A band-filling lower bound for the infinite-U Hubbard model on the square lattice with flux π at n = 5/6

Spin-½ electrons move on an infinite two-dimensional lattice with sites A and B in each cell, and the operators c are projected so that no site is doubly occupied. Each cell's bonds, with the far end's cell offset in brackets, are of two types:
  α: A–B, B–A(1,0), with t = 1
  β: A–A(0,1), with t = 1; B–B(0,1), with t = −1
Each site has four bonds.

  H = −Σ_bonds t T_ij,

with T_ij = Σ_σ (c†_iσ c_jσ + h.c.) and n_i = n_i↑ + n_i↓. There are n = 5/6 electrons per site, or 5/3 per cell, and e is the ground-state energy per site. How well does Pauli's principle for the projected operators bound e?

Bounds are rounded outwards (lower ones down, upper ones up). Gaps and percentages come from the printed numbers.

All sites are equivalent, so a ground state averaged over lattice symmetries and spin rotations has ⟨n_iσ⟩ = 5/12. The projected operators obey {c_iσ, c†_jσ} = δ_ij (1 − n_i,−σ), so a level ε of the hopping matrix holds at most 7/12 of an electron of each spin. For any μ,
  e ≥ (5/6)μ + 2 avg f(ε), with f = min(0, τ) and τ = (7/12)(ε − μ),
where avg is the mean over the levels.

At wave vector k the levels solve ε² − 4 − 2 cos k₁ − 2 cos 2k₂ = 0. Let w sum the products of t over the walks of j steps from A to each site. By j:
    1: 1 on B(−1,0), A(0,−1), B, A(0,1). Σw² = 4.
    2: 4 on A; 1 on A(−1,0), A(0,−2), A(0,2), A(1,0). Σw² = 20.
    3: 5 on B(−1,0), A(0,−1), B, A(0,1); 1 on B(−2,0), B(−1,−2), A(−1,−1), A(−1,1), B(−1,2), A(0,−3), B(0,−2), B(0,2), A(0,3), A(1,−1), B(1,0), A(1,1). Σw² = 112.
    4: 20 on A; 8 on A(−1,0), A(0,−2), A(0,2), A(1,0); 2 on A(−1,−2), A(−1,2), A(1,−2), A(1,2); 1 on A(−2,0), A(0,−4), A(0,4), A(2,0). Σw² = 676.
    5: 28 on 4 sites; 10 on 8 sites; 9 on 4 sites; 2 on 8 sites; 1 on 12 sites. Σw² = 4304.
    6: 112 on A; 57 on 4 sites; 24 on 4 sites; 12 on 4 sites; 3 on 8 sites; 1 on 4 sites. Σw² = 28496.
The moment M_j = avg ε^j is (−1)^j w at the start, and M_2j = Σw². So M_2 = 4, M_4 = 20, M_6 = 112 and M_8 = 676, and odd ones vanish.

A site's |t| add up to 4, so x = ε/4 lies in [−1, 1], and any polynomial p(x) ≤ f there gives a bound. It suffices that p ≤ 0 and p ≤ τ, which exact root isolation confirms. The mean of x^j is M_j/4^j.
  μ = 1: τ = (7/12)ε − 7/12, p = −1.043x² + 1.688x − 0.684, and 5/6 + 2(−0.684 − 1.043 × 0.25) gives e ≥ −1.0562.
  μ = 1.9: τ = (7/12)ε − 133/120, p = −1.76x⁴ − 1.043x³ + 0.302x² + 2.469x − 1.139, and 19/12 + 2(−1.139 + 0.302 × 0.25 − 1.76 × 0.078125) gives e ≥ −0.8187.
  μ = 2: τ = (7/12)ε − 7/6, p = −1.615x⁶ − 2.439x⁵ − 0.764x⁴ + 0.372x³ + 0.188x² + 2.321x − 1.177, and 5/3 + 2(−1.177 + 0.188 × 0.25 − 0.764 × 0.078125 − 1.615 × 7/256) gives e ≥ −0.8011.
For the last, with each entry rounded from its exact value:
ε | τ | f | p
−4 | −3.500 | −3.500 | −3.622
−3 | −2.917 | −2.917 | −2.919
−2 | −2.333 | −2.333 | −2.334
−1 | −1.750 | −1.750 | −1.752
0 | −1.167 | −1.167 | −1.177
1 | −0.583 | −0.583 | −0.585
2 | 0 | 0 | −0.072
3 | 0.583 | 0 | −0.282
4 | 1.167 | 0 | −3.114

Upper bounds come from trial states. Uncorrelated sites, filled at random, have energy 0. A Fermi sea with one fixed spin direction on each site (a net spin of 0.42 per site) gives e ≤ −0.4155. Separate strips holding 7/8 of the bonds, in matrix-product states of bond dimension 120, give e ≤ −0.4720. A gap is the distance from a lower bound to −0.4720, relative to the energy 0.4720 gained over the uncorrelated sites.

Higher degrees use longer walks:
highest degree allowed | μ | lower bound | gap | seconds
2 | 1 | −1.0562 | 124% | 0.1
4 | 1.9 | −0.8187 | 73% | <0.1
6 | 2 | −0.8011 | 70% | 0.1
8 | 1.98 | −0.7963 | 69% | 0.1
12 | 1.9 | −0.7802 | 65% | 0.2
16 | 1.94 | −0.7785 | 65% | 0.3
24 | 1.92 | −0.7745 | 64% | 2

Without the projection, the degree-24 bound on the free band is −1.7668, a gap of 274%. The table's last row closes 77% of that.

Anderson's bound instead spreads one cell of H − μN over equivalent terms of an operator h on the sites A00 B00 A01 B01 A02 B02, numbered from 1, and takes its lowest level over all particle numbers. Symmetries may change signs of c, so within a type a hopping on a bond of opposite t counts with a minus sign. Sites are named by position, so B10 is site B of cell (1,0). The best weights, at μ = 2.85, round to
  h = −1.11(T_12 + T_56)/2 − 0.89 T_34 − (T_13 + T_35)/2 + (T_24 + T_46)/2 − 1.37(n_1 + n_5)/2 − 1.36(n_2 + n_6)/2 − 1.49 n_3 − 1.48 n_4.
With 0, 1, 2, … electrons the lowest levels are about 0.00, −2.58, −4.27, −5.51, −6.029, −6.033, −5.70. The proved minimum gives e ≥ [−6.0334 + 2.85 × 5/3]/2 = −0.6417.
Below, n varies, and new upper bounds are from mean-field states.
n | no projection | degree 24 | cluster | upper bound
1/8 | −0.3396 | −0.3386 | −0.3536 | −0.3212
1/4 | −0.6466 | −0.6385 | −0.7072 | −0.5895
1/2 | −1.1883 | −1.1278 | −1.2299 | −0.9580
3/4 | −1.6443 | −1.0754 | −0.8709 | −0.5895
5/6 | −1.7668 | −0.7745 | −0.6417 | −0.4720
7/8 | −1.8193 | −0.6050 | −0.4813 | −0.3212
The cluster beats the degree-24 bound at n = 3/4, 5/6 and 7/8.

Result: −0.6417 ≤ e ≤ −0.4720, a gap of 36%. The lower bound comes from the cluster, as worked above. The best mean-field energy found, −0.4155, is too high by 0.0565 to 0.2262.